Bounds on the singular moments of Ar¹⁶⁺ in its 2³S state

Ar¹⁶⁺ has H = −½∇₁² − ½∇₂² − 18/r₁ − 18/r₂ + 1/r₁₂, in atomic units, in the continuum, with a fixed nucleus. ψ is its lowest ³S state, 2³S. Enclose ⟨1/r₁² + 1/r₂²⟩ and ⟨1/r₁₂²⟩, using Hylleraas trial functions φ: exponentials times polynomials in r₁, r₂ and r₁₂, integrated in interval arithmetic. Bounds are rounded outwards. Widths are taken from the printed bounds; other table entries, intermediate steps and diagnostics use unrounded values.

Temple's L is rounded down. The table's values of τ and the margins after “within” are rounded up.

Dropping the repulsion lowers every level, so the second ³S level of Ar¹⁶⁺ is above the bare 1s3s energy, β = −162(1 + 1/9) = −180. The 286-term function has the energy U = −199.1649749697 and variance 2.37×10⁻⁶, so Temple gives L = U − 2.37×10⁻⁶/19.16 ≈ −199.164975094.

φ = exp(−17.5r₁ − 5r₂) − (1 ↔ 2) has E ≈ −197.4748, so by Eckart its angle to the 2³S state has tan θ ≤ τ = √((E − L)/(β − E)) = √(1.6901/17.475) ≈ 0.3110. Half of the kinetic energy T binds each electron by at most 324, so T ≤ 2(H + 648). The error δ = φ − ψ cos θ has ‖δ‖² = sin²θ and carries all of φ's excess energy, so ⟨δ|T|δ⟩ ≤ 2(1.69 + 0.0882×448.8) ≈ 82.6. For A ≥ 0, √⟨A⟩ obeys the triangle inequality.

For A = 1/r₁² + 1/r₂², φ's direct term is 1325/2 and its exchange term −167.3, over a norm of 1 − 0.3305, so the mean is a ≈ 739.6. Hardy's inequality gives A ≤ 8T, so cos θ √⟨A⟩ is within √(8×82.5) ≈ 25.7 of √a = 27.20, and ⟨A⟩ lies in [0, 3070].

For A = 1/r₁₂², φ's direct term is 37.72 and its exchange term −27.88, over a norm of 1 − 0.3305, so the mean is a ≈ 14.69. Hardy's inequality in the relative coordinate, in which a triplet is odd, gives A ≤ 4T/9, so cos θ √⟨A⟩ is within √((4/9)×82.5) ≈ 6.06 of √a = 3.833, and ⟨A⟩ lies in [0, 108].

Each row takes the same L, and all terms up to a total degree, with the exponents (18, 8.5) from degree 1 and (20, 11) from degree 6. The coefficients minimize E, but at degree 1 they are then rounded to two digits:
degree | terms | seconds | E − L | τ | ⟨1/r₁² + 1/r₂²⟩ in φ | in ψ | ⟨1/r₁₂²⟩ in φ | in ψ
0 | 1 | 0.70 (mostly shared set-up) | 1.69 | 0.311 | 739.6 | [0, 3070] | 14.69 | [0, 108]
1 | 4 | 0.16 | 0.00421 | 0.0149 | 719.9 | [652, 791] | 13.10 | [11.0, 15.4]
2 | 10 | 0.20 | 2.13×10⁻⁵ | 0.00106 | 722.2 | [717.2, 727.2] | 13.23 | [13.07, 13.39]
3 | 20 | 0.23 | 3.99×10⁻⁶ | 0.000457 | 722.2 | [720.0, 724.4] | 13.23 | [13.16, 13.30]
4 | 35 | 0.41 | 1.19×10⁻⁶ | 0.000250 | 722.22 | [721.0, 723.4] | 13.229 | [13.192, 13.267]
6 | 84 | 2.1 | 2.60×10⁻⁷ | 0.000117 | 722.22 | [721.6, 722.8] | 13.229 | [13.211, 13.247]
8 | 165 | 5.2 | 1.25×10⁻⁷ | 8.09×10⁻⁵ | 722.22 | [721.84, 722.60] | 13.229 | [13.217, 13.242]
10 | 286 | 18 | 1.24×10⁻⁷ | 8.04×10⁻⁵ | 722.22 | [721.84, 722.60] | 13.229 | [13.217, 13.242]

The last intervals are 0.11% and 0.19% of their middles wide. From degree 8 on, most of E − L is Temple's own gap U − L, so that only a better L would help much. What follows uses the last row. The inequality of Hoffmann-Ostenhof and Thirring turns the first into a bound on the density at the nucleus: ρ(0) ≤ 18×722.60/(2π) ≈ 2071. Without the repulsion, ρ(0) would be 6561/π ≈ 2088, so the repulsion provably lowers it.